Lower bounds from spin-reflection positivity for an acyclic C₁₁H₁₃ non-Kekulé triradical in the Pariser–Parr–Pople model

The molecule is C₁₁H₁₃, with the SMILES [CH2]C(=C)C(=C)C=C([CH2])C([CH2])=C. Its 11 carbons, numbered in that order, have one π orbital each, and the 10 bonds are 1–2–3, 4–5, 6–7–8, 9–10, 2–4, 4–6, 7–9 and 9–11. The Hamiltonian is H = −t Σ hᵢⱼ + U Σ nᵢ↑nᵢ↓ + Σ Vᵢⱼ(nᵢ − 1)(nⱼ − 1), where hᵢⱼ = Σσ (c†ᵢσ cⱼσ + h.c.) hops along a bond. Here t = 2.4 eV and U = 11.26 eV. The geometry is idealized as flat, with bonds of 1.4 Å and 120° angles; 1–2–4–5, 2–4–6–7, 4–6–7–9 and 6–7–9–10 are trans. The last sum has each pair of atoms once. At r Å apart, Vᵢⱼ is Ohno's form U/√(1 + (Ur/14.4)²) rounded to 0.01 eV, which at the shortest distances gives 7.59 eV at 1.40 Å, 5.25 eV at 2.425 Å and 4.68 eV at 2.80 Å.

E(M) is the lowest energy of this finite lattice model with 11 π electrons and Sᶻ = M, that is, with total spin at least M. We certify these energies and the spin gap.

Bounds are rounded outwards (lower ones down, upper ones up), unless marked ≈. Differences and percentages come from the printed numbers, and errors marked < are rounded up.

Atoms 1, 3, 4, 7, 10 and 11 form one sublattice, against five in the other, and we start from half the difference, M = 1/2. Exchange particles and holes for the down spins, with a sign on one sublattice. A state becomes a 462×462 matrix W, indexed by the occupations a of six up electrons and b of six down holes. H acts as L(W) = TW + WT + D∘W, where T is the spinless hopping, ∘ multiplies entries, and D(a, b) = ½Σᵢⱼ Vᵢⱼ(aᵢ − bᵢ)(aⱼ − bⱼ) with Vᵢᵢ = 11.26 eV. Moving one electron from atom 1 to 2 costs D = 11.26 − 7.59 = 3.67 eV. The matrix V has no eigenvalue below 1.76 eV, so the cross term −a·Vb is minus a Gram matrix.

Replacing a Hermitian W by |W| can't raise that term and changes no other, so some lowest state has W₀ ⪰ 0 (Lieb). If W ≻ 0 and L(W) ⪰ eW, then E(1/2) tr(W₀W) = tr(W₀L(W)) ≥ e tr(W₀W). This matrix form of Barta's bound needs only 462×462 factorizations for 213,444 amplitudes. The Hückel levels are ±5.221, ±4.435, ±2.702, ±1.837 and 0 (three times) eV. W = 1 has L(W) = 2T, so the lowest six give e ≈ 2×(−14.195) = −28.390 eV. The best determinant found gives −19.11322 eV and a converged Lanczos vector −20.18407 eV. Errors below are measured from the latter, as shares of the correlation energy between the two, 1.07085 eV.

The matrix exp(−βT) is a projected spin-density-wave state, and multiplying its entries by exp(−gD), a Jastrow factor, keeps it positive (β and g are in 1/eV). With tr W² = 1 and δ = 10⁻⁷ added to the diagonal, the largest e and the Rayleigh quotient bracket E(1/2) (a dash is below −100):

β | g = 0 | g = 0.02 | g = 0.05 | g = 0.07 | g = 0.1
0.3 | [−29.7, −18.5] | [−22.5, −18.3] | [−21.9, −17.8] | [−22.1, −17.3] | [−22.6, −16.5]
0.5 | [–, −19.33] | [−65, −19.55] | [−23.5, −19.63] | [−21.09, −19.52] | [−21.6, −19.1]
0.7 | [–, −19.0] | [–, −19.51] | [−35, −19.88] | [−23.3, −19.96] | [−21.7, −19.84]
1.5 | [–, −18.2] | [–, −18.9] | [−60, −19.60] | [−42, −19.86] | [−31, −20.00]
3 | [–, −18.0] | [–, −18.7] | [−75, −19.46] | [−62, −19.76] | [−55, −19.94]
10 | [–, −18.0] | [–, −18.7] | [–, −19.45] | [–, −19.75] | [–, −19.94]

The best lower bound here, at β = 0.5 and g = 0.07, errs by 85%, and the best upper bound, at β = 1.5 and g = 0.1, by 17%. The latter state's own lower bound is worse than that of W = 1. Lanczos vectors grown from W = 1 needn't be positive, so δ is tuned for their lower bounds.

steps | least eigenvalue of W | δ | E(1/2) ≥ | error | E(1/2) ≤ | error
4 | −0.03 | 0.1 | −23.74 | 332% | −17.215 | 277%
8 | −0.007 | 0.1 | −21.74 | 145% | −19.963 | 21%
12 | −0.001 | 0.03 | −21.98 | 168% | −20.161 | 2.2%
16 | −3×10⁻⁴ | 0.003 | −20.98 | 74% | −20.171 | 1.2%
24 | −5×10⁻⁴ | 0.003 | −20.92 | 69% | −20.1773 | 0.63%
32 | −2×10⁻⁴ | 0.003 | −21.23 | 98% | −20.18373 | 0.032%
48 | −9×10⁻⁷ | 10⁻⁵ | −20.1882 | 0.39% | −20.18407 | <0.0010%

After 112 Lanczos steps, W's eigenvalues begin 0.753, 0.371, 0.370, 0.151 and 0.150. With δ = 10⁻⁷ it proves −20.18410 ≤ E(1/2) ≤ −20.18407 eV, in 3.1 s. Other sectors go the same way.

M | size of W | free electrons | E(M) ≥ | E(M) ≤ | E(M) − E(M − 1)
1/2 | 462 | −28.390 | −20.1841 | −20.1840 | –
3/2 | 330 | −28.390 | −20.0674 | −20.0673 | [0.1166, 0.1168]
5/2 | 165 | −24.716 | −17.3646 | −17.3645 | [2.7027, 2.7029]
7/2 | 55 | −19.312 | −13.6289 | −13.6288 | [3.7356, 3.7358]
9/2 | 11 | −10.442 | −7.0962 | −7.0961 | [6.5326, 6.5328]
11/2 | 1 | 0.000 | 0.0000 | 0.0000 | [7.0961, 7.0962]

So the ground state is a doublet, and the lowest state of higher spin is 0.1166 to 0.1168 eV above it, against 0.000 eV for free electrons.